47 particles with the logarithmic repulsion −ln r in a periodic 2D cell

47 identical classical particles lie in a periodic cell of area 47, which is a √3 : 2 rectangle. They and their images interact by v(r) = −ln r, in a uniform neutralizing background. Enclose e₀, the least value of the energy per particle e.

Bounds, including those on the frustration, are rounded outwards (lower ones down, upper ones up). Gaps come from the printed bounds.

The edges are 6.38, 7.367, and the wave exp(2πik·x) with indices (n₁ n₂) has k² = q/162.813, where q = 4n₁² + 3n₂². Take Ewald's split v = s + w with s = ½E₁(πr²), and let a hat denote the Fourier transform. Then e = b + ½ Σ s(r) + ½ Σ m ŵ(k). The first sum is over a particle's partners and images, averaged over particles, and the second over k ≠ 0, with m = |Σ exp(2πik·x)|²/2209. The constant is b = [−ŝ(0) − w(0)]/2 = −0.680486. Both sums are nonnegative, so e₀ ≥ −0.6805.

A Bravais lattice fits if its reciprocal basis has integer indices with determinant ±47. The best found are:
basis | q | first three r (partners) | ½ Σ s | ½ Σ m ŵ | e, at most
(2 −7) (7 −1) | 163, 199 | 1.001 (2), 1.106 (2), 1.13 (2) | 0.009587 | 0.011899 | −0.65900
(1 7) (7 2) | 151, 208 | 0.963 (2), 1.13 (2), 1.16 (2) | 0.01059 | 0.01330 | −0.65659
(6 1) (1 8) | 147, 196 | 0.95 (2), 1.097 (2), 1.232 (2) | 0.0112734 | 0.0142534 | −0.65495
(5 −4) (3 7) | 148, 183 | 0.953 (2), 1.06 (2), 1.318 (2) | 0.01157 | 0.01465 | −0.65426
None of 304 numerical descents beats the first.

Following Delsarte and Yudin, move a function g(x) = Σ g_k cos(2πk·x)/47 from the first sum to the second. Both stay nonnegative if g lies below s summed over images and g_k ≥ −ŵ(k), and the bound rises by [g₀ − g(0)]/2. Linear programs find g, and Taylor bounds on boxes prove the inequality. Gaps are relative to the 0.0215 between b and the upper bound. Unused waves have g_k = 0, so their ½ Σ m ŵ is dropped, which is listed for the best trial on the same scale. The relaxed (dual) optimum can give an unused wave an impossible m ≤ −0.002, and the first with k² < 5.5 is named.
q up to | waves | lower bound | gap | dropped | violated | seconds
52 | 50 | −0.6787 | 92% | 55% | m(3 3) = −0.48 | 0.1
108 | 94 | −0.6739 | 69% | 55% | m(3 5) = −0.27 | 0.3
175 | 162 | −0.6718 | 60% | 24% | m(7 3) = −0.057 | 0.5
364 | 332 | −0.66063 | 7.6% | under 0.1% | m(1 11) = −0.12 | 0.5
547 | 496 | −0.66042 | 6.6% | under 0.1% | m(8 10) = −0.063 | 1.6
819 | 744 | −0.66042 | 6.6% | under 0.1% | m(4 16) = −0.078 | 2.1
So −0.66042 ≤ e₀ ≤ −0.65900.

Some waves of the best certificate, with m averaged over those related by symmetry (uncertified; 0 means zero within the solvers' tolerance):
indices | number | q | k | ŵ | ŵ + g_k | m, relaxed | m, trial
(0 1) | 2 | 3 | 0.136 | 8.15 | 8.14 | 0 | 0
(1 0) | 2 | 4 | 0.157 | 6.00 | 5.99 | 0 | 0
(1 1) | 4 | 7 | 0.207 | 3.23 | 3.22 | 0 | 0
(5 4) | 4 | 148 | 0.953 | 0.0101 | 0.0012 | 0 | 0
(1 7) | 4 | 151 | 0.963 | 0.00931 | 0.00092 | 0 | 0
(6 2) | 4 | 156 | 0.979 | 0.00819 | 0.00055 | 0 | 0
(2 7) | 4 | 163 | 1.001 | 0.00685 | 0.00015 | 0 | 0.50
(6 3) | 4 | 171 | 1.025 | 0.00559 | 0 | 0.10 | 0
(4 6) | 4 | 172 | 1.028 | 0.00545 | 0 | 0.049 | 0
(5 5) | 4 | 175 | 1.037 | 0.00506 | 0 | 0.10 | 0
(3 7) | 4 | 183 | 1.060 | 0.00414 | 0 | 0.12 | 0
(0 8) | 2 | 192 | 1.086 | 0.00332 | 0 | 0.69 | 0
(6 4) | 4 | 192 | 1.086 | 0.00332 | 0 | 0.63 | 0
(1 8) | 4 | 196 | 1.097 | 0.00301 | 0 | 0.069 | 0
(7 0) | 2 | 196 | 1.097 | 0.00301 | 0 | 0.048 | 0
(7 1) | 4 | 199 | 1.106 | 0.00280 | 0 | 0.065 | 0.50
(2 8) | 4 | 208 | 1.130 | 0.00225 | 7.9×10⁻⁵ | 0 | 0
(5 6) | 4 | 208 | 1.130 | 0.00225 | 0.00013 | 0 | 0.50
(7 2) | 4 | 208 | 1.130 | 0.00225 | 8.3×10⁻⁵ | 0 | 0
(4 7) | 4 | 211 | 1.138 | 0.00209 | 5.6×10⁻⁵ | 0 | 0
Over all waves, and from unrounded values, the trial's ½ Σ (ŵ + g_k) m is 23% of the gap, with 11% from (2 7), and its pairs' s − g is the rest.

The infinite triangular crystal has e = −0.660559. This cell provably frustrates it, by between 0.00013 and 0.0016 per particle.